Temple and Schur bounds for Mn₃Cr as a centred triangle

Site 1 is Cr³⁺ (s = 3/2); sites 2, 3, 4 are Mn²⁺ (s = 5/2). H = Σ J Sᵢ·Sⱼ over 6 bonds (model values, cm⁻¹):
J = 12 on 1–2, 1–3, 1–4
J = 5 on 3–4
J = 4 on 2–4
J = 3 on 2–3
Bound E(S), the lowest energy of total spin S, and find the ground state's spin.

Bounds are rounded outwards (lower ones down, upper ones up), and the squared elements w and the terms of Schur's sum are rounded up. Errors and differences come from the printed numbers.

With S(…) summing spins, H is H₀ = 3 S₂·S₃ + 4 S(2,3)·S₄ + 12 S₁·S(2,3,4) plus V = S₃·S₄. If S(2,3) and S(2,3,4) have spins a and b, H₀ has Kambe's levels ε = −0.5 a(a+1) − 4 b(b+1) + 6 S(S+1) − 66.25. Also S₃·S₄ ≥ −(5/2)×(5/2 + 1) = −8.75.

By Weyl, a sector's nth level is at least its nth ε − 8.75; ρ is this bound for n = 2. Its first Kambe state has ⟨H⟩ = η ≥ E, where each bond of V adds J × projection factors × the dot product of the groups it joins. V's squared elements w to other states follow from 6j symbols, and only nonzero ones are listed. Temple gives E ≥ η − Σw/(ρ − η) if η < ρ. The Schur complement gives E ≥ L if L < ρ and Σ w/(ε − 8.75 − L) ≤ η − L.

S = 2, 17 multiplets: (a, b) = (5, 7/2) at ε = −108.25, (4, 7/2) at −103.25, (3, 7/2) at −99.25, (2, 7/2) at −96.25, …
  η = −108.25 + 1×(1/2)×(−23/2) = −114, and ρ = −112.
  To (4, 7/2) at −103.25: w = 4
  Temple: E ≥ −114 − 4/2 ≥ −116.000.
  Schur: L = −115.237 works, as 4/3.237 ≤ 1.2358 ≤ 1.237.

S = 1, 12 multiplets: (a, b) = (5, 5/2) at ε = −104.25, (4, 5/2) at −99.25, (3, 5/2) at −95.25, (2, 5/2) at −92.25, …
  η = −104.25 + 1×(1/2)×(−15) = −111.75, and ρ = −108.
  To (4, 5/2) at −99.25: w < 1.91
  Temple: E ≥ −111.75 − 1.91/3.75 ≥ −112.260.
  Schur: L = −112.205 works, as 1.91/4.205 ≤ 0.4543 ≤ 0.455.

S = 3, 19 multiplets: (a, b) = (5, 9/2) at ε = −108.25, (4, 9/2) at −103.25, (3, 9/2) at −99.25, (2, 9/2) at −96.25, …
  η = −108.25 + 1×(1/2)×(−7) = −111.75, and ρ = −112.
  To (4, 9/2) at −103.25: w = 91/16 = 5.6875
  Temple fails, as η ≥ ρ.
  Schur: L = −114.264 works, as 5.6875/2.264 ≤ 2.5122 ≤ 2.514.

S = 4, 18 multiplets: (a, b) = (5, 11/2) at ε = −104.25, (4, 11/2) at −99.25, (3, 11/2) at −95.25, (5, 9/2) at −60.25, …
  η = −104.25 + 1×(1/2)×(−3/2) = −105, and ρ = −108.
  To (4, 11/2) at −99.25: w < 6.223
  Temple fails, as η ≥ ρ.
  Schur: L = −109.411 works, as 6.223/1.411 ≤ 4.4104 ≤ 4.411.

Diagonalization certifies −114.54777 ≤ E(2) ≤ −114.54776. Errors from that upper end, relative to η − E ≈ −114 + 114.54776 = 0.54776, with Schur and Ritz keeping the lowest Kambe states exactly:
  Weyl: ≥ −117 (448%)
  Temple: ≥ −116.000 (265%)
  1 state: ≥ −115.237 (126%), ≤ −114 (100%)
  2 states: ≥ −114.605 (10%), ≤ −114.499 (8.9%)
  3 states: ≥ −114.5509 (0.57%), ≤ −114.5445 (0.60%)
  5 states: ≥ −114.54777 (<0.01%), ≤ −114.54776 (<0.01%)
Second-order perturbation theory, −114 − 4/5 ≈ −114.800, is too low by 46% of η − E.

For other spins Weyl gives E(5) ≥ −105 from (5, 13/2), E(0) ≥ −100 from (4, 3/2), E(6) ≥ −93 from (5, 15/2), and no less for the rest. So S = 2 is lowest, by between −114.264 + 114.54776 = 0.28376 and −111.75 + 114.54777 = 2.79777 cm⁻¹.